Choosing N-representability conditions beyond P, Q and G: 9 electrons in 8 orbitals of NiB at 3.20 Å

NiB, with its nuclei 3.20 Å apart along z. We keep 9 electrons in 8 localized ROHF/def2-TZVP orbitals of the quartet, and freeze the other 24. Filled in the mean field: 1 = s(B), 2 = dxz(Ni), 3 = dz²(Ni). Half filled: 4 = s(Ni), 5 = dxy(Ni), 6 = py(B). Empty: 7 = pz(B), 8 = px(B).

H = Σ h_pq E_pq + ½ Σ (pq|rs)(E_pq E_rs − δ_qr E_ps), where E_pq = a_p†a_q + b_p†b_q, and a and b annihilate up and down electrons. Our bounds are for this finite model, defined by these rounded integrals, with h_pq = h_qp, (pq|rs) = (qp|rs) = (rs|pq) and all others zero. Repulsion integrals under 2 were replaced by their mean field. All energies are in millihartree.
h11 = −2347, h22 = −4870, h33 = −4835, h44 = −2459, h55 = −4837, h66 = −2053, h77 = −2179, h88 = −2085, h13 = 14, h14 = −87, h17 = 175, h28 = 60, h34 = −16, h37 = −138, h47 = −79
(11|11) = 454, (11|22) = 168, (11|33) = 170, (11|44) = 181, (11|55) = 165, (11|66) = 431, (11|77) = 433, (11|88) = 449, (22|22) = 947, (22|33) = 894, (22|44) = 343, (22|55) = 891, (22|66) = 162, (22|77) = 191, (22|88) = 162, (33|33) = 940, (33|44) = 343, (33|55) = 876, (33|66) = 163, (33|77) = 193, (33|88) = 163, (44|44) = 262, (44|55) = 345, (44|66) = 174, (44|77) = 193, (44|88) = 175, (55|55) = 980, (55|66) = 160, (55|77) = 188, (55|88) = 160, (66|66) = 441, (66|77) = 397, (66|88) = 412, (77|77) = 445, (77|88) = 414, (88|88) = 480
(14|14) = 12, (16|16) = 90, (17|17) = 88, (18|18) = 94, (23|23) = 25, (24|24) = 7, (25|25) = 36, (34|34) = 7, (35|35) = 42, (37|37) = 4, (45|45) = 6, (46|46) = 3, (47|47) = 29, (48|48) = 3, (67|67) = 22, (68|68) = 23, (78|78) = 23
(11|13) = 2, (11|14) = −26, (11|17) = −11, (11|28) = 4, (11|34) = 7, (11|37) = −11, (11|47) = −70, (22|13) = −7, (22|14) = 25, (22|17) = −26, (22|28) = −18, (22|37) = 40, (22|47) = 52, (33|13) = −7, (33|14) = 25, (33|17) = −27, (33|28) = −16, (33|37) = 43, (33|47) = 51, (44|14) = 14, (44|17) = −20, (44|28) = −3, (44|37) = 6, (44|47) = 22, (55|13) = −7, (55|14) = 24, (55|17) = −25, (55|28) = −16, (55|34) = −3, (55|37) = 38, (55|47) = 53, (66|13) = 2, (66|14) = −25, (66|17) = −10, (66|28) = 3, (66|34) = 6, (66|37) = −10, (66|47) = −63, (77|13) = 2, (77|14) = −21, (77|17) = −12, (77|28) = 3, (77|34) = 7, (77|37) = −10, (77|47) = −69, (88|13) = 2, (88|14) = −27, (88|17) = −10, (88|28) = 4, (88|34) = 6, (88|37) = −10, (88|47) = −66
(12|18) = 2, (13|17) = −4, (14|17) = −24, (14|47) = 10, (16|46) = −9, (16|67) = −3, (17|34) = −2, (17|47) = −8, (18|24) = 2, (18|48) = −9, (18|78) = −3, (23|27) = 2, (24|27) = 2, (28|47) = −2, (34|37) = 2, (34|47) = −3, (35|45) = −2, (35|57) = 2, (37|47) = 6, (45|57) = 2, (46|67) = −6, (48|78) = −6

How cheaply can we bound the energy E of the lowest quartet to within 5? The variational 2-RDM (two-electron reduced density matrix) lower bound, or bootstrap, is a semidefinite program. Its unknowns are the one- and two-body moments (expectation values), and it minimizes ⟨H⟩ under conditions that the true state meets. The moments that it finds, the minimizer, need not be those of any state. They can be taken real, and averaged over spin rotations and the changes of orbitals' signs that leave H unchanged. For an open shell, averaging over rotations makes the program smaller but the bound weaker. We start with the sum rules ⟨N⟩ = 9, ⟨E_pq N⟩ = 9⟨E_pq⟩ and ⟨S²⟩ = 15/4, and with ⟨O†O⟩ ≥ 0 for every O that removes two electrons (the P condition), adds two (Q) or moves one (G). At each step we try further conditions, going on to larger ones, up to a limit, if none gains much. We shortlist them by their results, and from that list keep the cheapest that meets the target, or else the cheapest that gains at least two thirds as much as the best.

For orbital 1, say, α1 = a1†a1, β1 = b1†b1, α1′ = 1 − α1, n1 = E11, m1 = 2 − n1, q1 = n1 − 1, S1 is its spin, and z1 and s1 project on zero and single occupation. A configuration lists the number of electrons in each orbital. The upper bound comes from a truncated configuration-interaction (CI) trial state, here CI in the configurations 22211100, 02211102 and 02211120, at −18676.39. Its main configurations, with their weights rounded down, are 22211100 95.3%, 02211102 2.6%, 02211120 1.9%. We build several such states with the help of full CI, which is affordable here, and pick one with a small error. Full CI also guides the search, by showing how much is left to gain. Numbers are computed in floating point unless they are called proved. Proved bounds are rounded outwards. Unproved energies and gains can be off by 1 in their last digit, as we round them so that they add up. Working uses the printed numbers, an expectation value given without working uses the unrounded moments, and a 0 may be a small number rounded.

Step 1. P, Q and G give −18712.87, which leaves a gap of 36.48. We show a few of the moments, rounded, in units of 10⁻³. We mostly pick ones that differ a lot from the trial state's, or that a test below depends on.
moment | meaning | trial state | minimizer
m3 | holes in dz²(Ni) | 0 | 489
s6 | py(B) singly occupied | 1000 | 490
m2q5 | holes in dxz(Ni) times excess electrons in dxy(Ni) | 0 | 5
m3q5 | holes in dz²(Ni) times excess electrons in dxy(Ni) | 0 | 346
S6·S7 | spin correlation of py(B) and pz(B) | 0 | 51
E74 | an electron from s(Ni) to pz(B) | 0 | −257
E61² | a pair from s(B) to py(B) | 0 | −281
Against the trial state, the minimizer changes the terms of H that move no electrons by +51.3. Among the others, it saves most on moving an electron from s(Ni) to pz(B) (−43.8), then a pair from s(B) to py(B) (−25.3).

To find the numbered tests, we scan thousands of simple inequalities at the minimizer, and pick a few that it breaks, favouring short ones with a large estimated gain.

(1) X = m2 + m3 − q5, or 5 less the electrons in dxz(Ni), dz²(Ni) and dxy(Ni), takes integer values, so X² ≥ X.
⟨X⟩ = ⟨m2 + m3 − q5⟩ = 6 + 489 − 265 = 230
⟨X²⟩ = ⟨1 + m2 + m3 + 2 z2 + 2 z3 − s5 + 2 m2m3 − 2 m2q5 − 2 m3q5⟩ = 1000 + 6 + 489 + 2(0) + 2(1) − 735 + 2(0) − 2(5) − 2(346) = 60
⟨½X(X − 1)⟩ = ½(60) − ½(230) = −85, which is impossible. The trial state gives 0.

(2) While py(B) holds one electron, the other orbitals have spin 1 or 2, to make 3/2 in all. Then S6·S = ½(S² + S6² − (S − S6)²) is 5/4 or −¾. So S6·S ≤ (5/4) s6.
⟨S6·S⟩ = ⟨¾ s6 + S1·S6 + S2·S6 + S3·S6 + S4·S6 + S5·S6 + S6·S7 + S6·S8⟩ = ¾(490) + 47 + 1 + 22 + 130 + 134 + 51 + 39 = 791.5
⟨(5/4) s6 − S6·S⟩ = (5/4)(490) − 791.5 = −179, which is impossible. The trial state gives 0.

Erdahl's T1 condition is ⟨O†O + OO†⟩ ≥ 0 for any sum O of products of three annihilators. The three-body terms cancel. T2 is like T1, but for products of a creator followed by two annihilators. Braces limit O to some orbitals. Three sets in braces give the orbitals for each of O's three factors. Doublet or quartet limits O to that spin. We can ask that a few orbitals have a positive reduced density matrix, with only the electron numbers and spins that the other orbitals can complete. Its higher moments are new unknowns, shared with any other condition on those orbitals.
A condition's cost is its number of Lagrange multipliers: one for an equation or inequality, and r(r + 1)/2 for each spin block with r rows, which makes 6304 for P, Q and G. Its least eigenvalue is that of its matrix at the current minimizer, in the moments' units, with a row for each distinct product of operators. Its gain is the rise in the bound when we add it and solve again. A density matrix has a row for each allowed state. Higher moments are chosen to make the least eigenvalue as large as possible, even where kept conditions share them.
To search for good orbitals for a type of condition, we estimate the gains of many choices, solve with up to three of the most promising, and list the best. Other candidates may just take the orbitals of a numbered test. In all we solve with 11 conditions, and list 8.
condition | cost | least eigenvalue | gain
(2) alone | 1 | – | 1.84
(2) for every choice of orbitals | 8 | – | 6.12
T2 on {1,6} | 39 | −57 | 1.17
density matrix of {2,3,5} | 104 | −2.7 | 11.49
density matrices of {1,4,6}, {1,6,7} and {1,6,8} | 312 | −5.5 | 14.47
T1 on {1,4,6,7,8} | 875 | −35 | 4.53
T1 on {1,4}{1,4,7,8}{5,6,7,8} | 925 | −35 | 4.37
quartet T2 on {1,3,4,5,7} | 1275 | −32 | 0.74
We keep the density matrix of {2,3,5}, and the gap falls to 24.99.

Step 2.
moment | meaning | trial state | minimizer
q6 | excess electrons in py(B) | 0 | −482
s6 | py(B) singly occupied | 1000 | 471
m1q4 | holes in s(B) times excess electrons in s(Ni) | 0 | −77
S1·S6 | spin correlation of s(B) and py(B) | 0 | 42
E74 | an electron from s(Ni) to pz(B) | 0 | −214

(3) The spin of py(B) can couple to s(B) only while that holds one electron, and S1·S6 is −¾ in a singlet and ¼ in a triplet. So S1·S6 ≤ ¼ s1.
⟨¼ s1 − S1·S6⟩ = ¼(17) − 42 ≈ −38, which is impossible. The trial state gives 0.

(4) An orbital that is empty or doubly occupied acts as a spin ½ (Anderson's pseudospin), which adding a pair flips. W = ¼[(n1 − 1)(n4 − 1) + (E14² + E41²)] is a product of the pseudospins of s(B) and s(Ni). It is ¼ or −¾ if neither is singly occupied, and otherwise 0. So W ≤ ¼(1 − s4).
⟨¼(1 − s4) − W⟩ = ⟨¼ − ¼ q4 − ¼ s4 + ¼ m1q4 − ½ E41²⟩ = 250 − ¼(71) − ¼(909) + ¼(−77) − ½(26) = −27.25, which is impossible. The trial state gives 0.

We solve with 12 conditions, and list 8.
condition | cost | least eigenvalue | gain
(3) alone | 1 | – | 1.03
(4) for every choice of orbitals | 56 | – | 0.76
density matrices of {1,4,6}, {1,6,7} and {1,6,8} | 312 | −4.9 | 13.51
T1 on {1,5}{7,8}{4,6,7,8} | 355 | −30 | 2.40
density matrices of {1,4,6}, {1,4,7}, {1,5,6} and {1,6,8} | 416 | −5.8 | 15.41
T2 on {1,6,8} | 423 | −54 | 4.70
T2 on {1,4}†{1,3}{4,5,6,7,8} | 1030 | −59 | 8.61
quartet T2 on {1,3,4,6,7} | 1275 | −23 | 0.53
We keep the density matrices of {1,4,6}, {1,6,7} and {1,6,8}, and the gap falls to 11.48.

Step 3. The unit is now 10⁻⁴.
moment | meaning | trial state | minimizer
q6 | excess electrons in py(B) | 0 | −3254
s6 | py(B) singly occupied | 10000 | 6409
z1 | s(B) empty | 464 | 717
S1·S5 | spin correlation of s(B) and dxy(Ni) | 0 | 364
E74 | an electron from s(Ni) to pz(B) | 0 | −1320

(5) Let T = S1 + S6, the spin of s(B) and py(B), and R = S − T. They must couple to spin 3/2, so T·S = ½(S² + T² − R²) is 0 if T² = 0, and otherwise has these ranges: T² = ¾, −¾ to 5/4; T² = 2, −3/2 to 5/2. So 5 T² − 3 T·S ≥ 0.
⟨T²⟩ = ⟨¾ s1 + ¾ s6 + 2 S1·S6⟩ = ¾(197) + ¾(6409) + 2(42) = 5038.5
⟨T·R⟩ = ⟨S1·S2 + S1·S3 + S1·S4 + S1·S5 + S1·S7 + S1·S8 + S2·S6 + S3·S6 + S4·S6 + S5·S6 + S6·S7 + S6·S8⟩ = 11 + 85 + 3 + 364 + 47 + 48 + 15 + 58 + 1571 + 1686 + 112 + 43 = 4043
With T·S = T² + T·R, ⟨5 T² − 3 T·S⟩ = ⟨2 T² − 3 T·R⟩ = 2(5038.5) − 3(4043) = −2052, which is impossible. The trial state gives 0.

(6) The spin of dxy(Ni) can couple to s(B) only while that holds one electron. So S1·S5 ≤ ¼ s1.
⟨¼ s1 − S1·S5⟩ = ¼(197) − 364 ≈ −315, which is impossible. The trial state gives 0.

We solve with 14 conditions, and list 10.
condition | cost | least eigenvalue | gain
(5) alone | 1 | – | 0.96
(6) alone | 1 | – | 0.54
(5) for every choice of orbitals | 28 | – | 1.91
(6) for every choice of orbitals | 56 | – | 0.77
density matrix of {1,4,7} | 104 | −29 | 2.01
T1 on {1,4,7,8} | 220 | −139 | 0.75
density matrices of {1,3,5}, {1,4,5} and {1,4,7} | 312 | −40 | 2.58
density matrices of {1,4,6}, {1,4,7}, {1,5,6} and {1,6,8} | 416 | −39 | 2.51
T2 on {1,4,7} | 423 | −352 | 1.32
quartet T2 on {1,3,4,6,7} | 1275 | −131 | 0.48
We keep (5) for every choice of orbitals, and the gap falls to 9.57.

Step 4.
moment | meaning | trial state | minimizer
q6 | excess electrons in py(B) | 0 | −3148
s6 | py(B) singly occupied | 10000 | 6583
S4·S8 | spin correlation of s(Ni) and px(B) | 0 | 614
S5·S8 | spin correlation of dxy(Ni) and px(B) | 0 | 630
E61² | a pair from s(B) to py(B) | 0 | −1222
Against the trial state, the minimizer changes the terms of H that move no electrons by +23.6. Among the others, it saves most on moving a pair from s(B) to py(B) (−11.0), then an electron from s(Ni) to pz(B) (−11.0), then an electron from s(B) to pz(B) (−4.6).

(7) While px(B) holds one electron, the other orbitals have spin 1 or 2, to make 3/2 in all. Then S8·S = ½(S² + S8² − (S − S8)²) is 5/4 or −¾. So S8·S ≤ (5/4) s8.
⟨S8·S⟩ = ⟨¾ s8 + S1·S8 + S2·S8 + S3·S8 + S4·S8 + S5·S8 + S6·S8 + S7·S8⟩ = ¾(2729) + 49 + (−19) + 9 + 614 + 630 + 44 + 120 ≈ 3494
⟨(5/4) s8 − S8·S⟩ = (5/4)(2729) − 3494 ≈ −83, which is impossible. The trial state gives 0.

T2′ extends T2 by letting each of its two squares add its own single annihilators, on any of the same orbitals, to O.
We solve with 27 conditions, and list 12. From a long list like this one we also drop some at random, but never the best of all.
condition | cost | least eigenvalue | gain
(7) alone | 1 | – | 0.13
density matrices of {1,3,5}, {1,4,5} and {1,4,7} | 312 | −21 | 1.40
T1 on {1,7,8}{3,4,7,8}{3,4,7,8} | 650 | −158 | 0.69
T1 on {1,3,4,7,8} | 875 | −186 | 1.04
T1 on {1,4,8}{1,4,6,7}{1,3,4,7,8} | 1730 | −172 | 1.36
T1 on {1,3,4,6,7,8} | 2695 | −189 | 1.42
quartet T2 on {1,2,4,7,8}†{1,3,4,7,8}{2,3,4,7,8} | 2850 | −145 | 0.34
T2′ on {1,4,7}†{4,7,8}{1,3,4,7,8} | 3079 | −282 | 1.54
T1 on {1,2,3,4,6,7,8} | 6958 | −206 | 1.70
T2′ on {1,4,6,7,8} | 10455 | −347 | 3.16
T2′ on {1,2,4,7,8}†{1,2,4,7}{1,3,4,8} | 13773 | −316 | 2.27
all of T1 | 15792 | −206 | 1.75
We keep T2′ on {1,4,6,7,8}, and the gap falls to 6.41.

Step 5.
moment | meaning | trial state | minimizer
q6 | excess electrons in py(B) | 0 | −3165
s6 | py(B) singly occupied | 10000 | 6602
m2n8 | holes in dxz(Ni) times electrons in px(B) | 0 | 860
S1·S5 | spin correlation of s(B) and dxy(Ni) | 0 | 127
E74 | an electron from s(Ni) to pz(B) | 0 | −676

(8) This tests the amplitude for moving a pair from s(B) to px(B) with the T1 operators u = a2a8b8, v = a1b1a2, w = a1a2b4 and x = b1a2a4, writing (u,v) for ⟨u†v + vu†⟩.
(u,u) = ⟨α2α8β8 + α2′α8′β8′⟩ = ⟨α2′ − α2′α8 − α2′β8 + α8β8⟩ = 250 − 227 − 203 + 241 = 61
(v,v) = ⟨α1β1α2 + α1′β1′α2′⟩ = ⟨1 − α1′ − β1′ − α2′ + α1′β1′ + α1′α2′ + β1′α2′⟩ = 10000 − 720 − 720 − 250 + 537 + 107 + 129 = 9083
(w,w) = ⟨α1α2β4 + α1′α2′β4′⟩ = ⟨β4 + α1′α2′ − α1′β4 − α2′β4⟩ = 5060 + 107 − 342 − 172 = 4653
(x,x) = ⟨β1α2α4 + β1′α2′α4′⟩ = ⟨α4 + β1′α2′ − β1′α4 − α2′α4⟩ = 5060 + 129 − 342 − 100 = 4747
(u,v) = ⟨a8†b8†b1a1⟩ = −1267
(u,w) = ⟨−a8†b8†b4a1⟩ = −329
(u,x) = ⟨a8†b8†b1a4⟩ = 329
(v,w) = ⟨−b4†b1 + b4†b1α1′ + b4†b1α2′⟩ = −241 + 95 + 28 = −118
(v,x) = ⟨a4†a1 − a4†a1β1′ − a4†a1α2′⟩ = 241 − 95 − 38 = 108
(w,x) = ⟨−a1†b4†b1a4⟩ = −14
For O = 14u + 2v + w − x, (O,O) = 196(61) + 4(9083) + 4653 + 4747 + 56(−1267) + 28(−329) − 28(329) + 4(−118) − 4(108) − 2(−14) = −32564, which is impossible. The trial state gives 10643.

(9) While s(B) holds one electron, the other orbitals have spin 1 or 2, to make 3/2 in all. Then S1·S = ½(S² + S1² − (S − S1)²) is 5/4 or −¾. So S1·S ≤ (5/4) s1.
⟨S1·S⟩ = ⟨¾ s1 + S1·S2 + S1·S3 + S1·S4 + S1·S5 + S1·S6 + S1·S7 + S1·S8⟩ = ¾(366) + (−34) + 15 + (−22) + 127 + 80 + 74 + 81 = 595.5
⟨(5/4) s1 − S1·S⟩ = (5/4)(366) − 595.5 = −138, which is impossible. The trial state gives 0.

condition | cost | least eigenvalue | gain
(9) alone | 1 | – | 0.12
(9) for every choice of orbitals | 8 | – | 0.79
T1 on {1,2,4,8} | 220 | −167 | 0.07
density matrix of {1,3,4,7} | 878 | −4.6 | 1.41
density matrix of {1,2,4,8} | 878 | −4.9 | 1.07
T2 on {1,2,3,4,8} | 9150 | −165 | 0.24
all of T1 | 15792 | −174 | 0.61
We keep the density matrix of {1,3,4,7}, and the gap falls to 5.00.

These five additions cost 11777, and meet the target, to these digits. Leaving out each addition in turn would lose 9.47, 3.78, 0.79, 2.15 and 1.41. For comparison, P, Q and G would leave 30.50 with all of T1 at a cost of 15792, or 18.02 with all of T2′ at a cost of 164856.

For the member of the multiplet with Sz = S, which S₊ annihilates, instead of the average over rotations, P, Q and G alone would cost 18200 and leave an energy gap of 10.76.

For the conditions that we kept, the Lagrange multipliers write H as a constant plus terms with nonnegative expectation values (a sum-of-squares certificate, too long to print). Rounding them and the trial state, checking in exact arithmetic and rounding the result outwards proves −18681.40 ≤ E ≤ −18676.38. Strictly, that window is slightly wider than the target.
Evaluating the certificate in the trial state shows where the remaining gap is, rounded so as to add up: 0.24 in P, 0.15 in Q, 1.85 in G, 0.01 in the density matrices of {1,4,6}, {1,6,7} and {1,6,8}, 1.69 in T2′ on {1,4,6,7,8} and 1.06 in the density matrix of {1,3,4,7}. The other conditions have under 0.01 each. Full CI gives −18679.34, so 2.95 of the gap is the trial state's own error.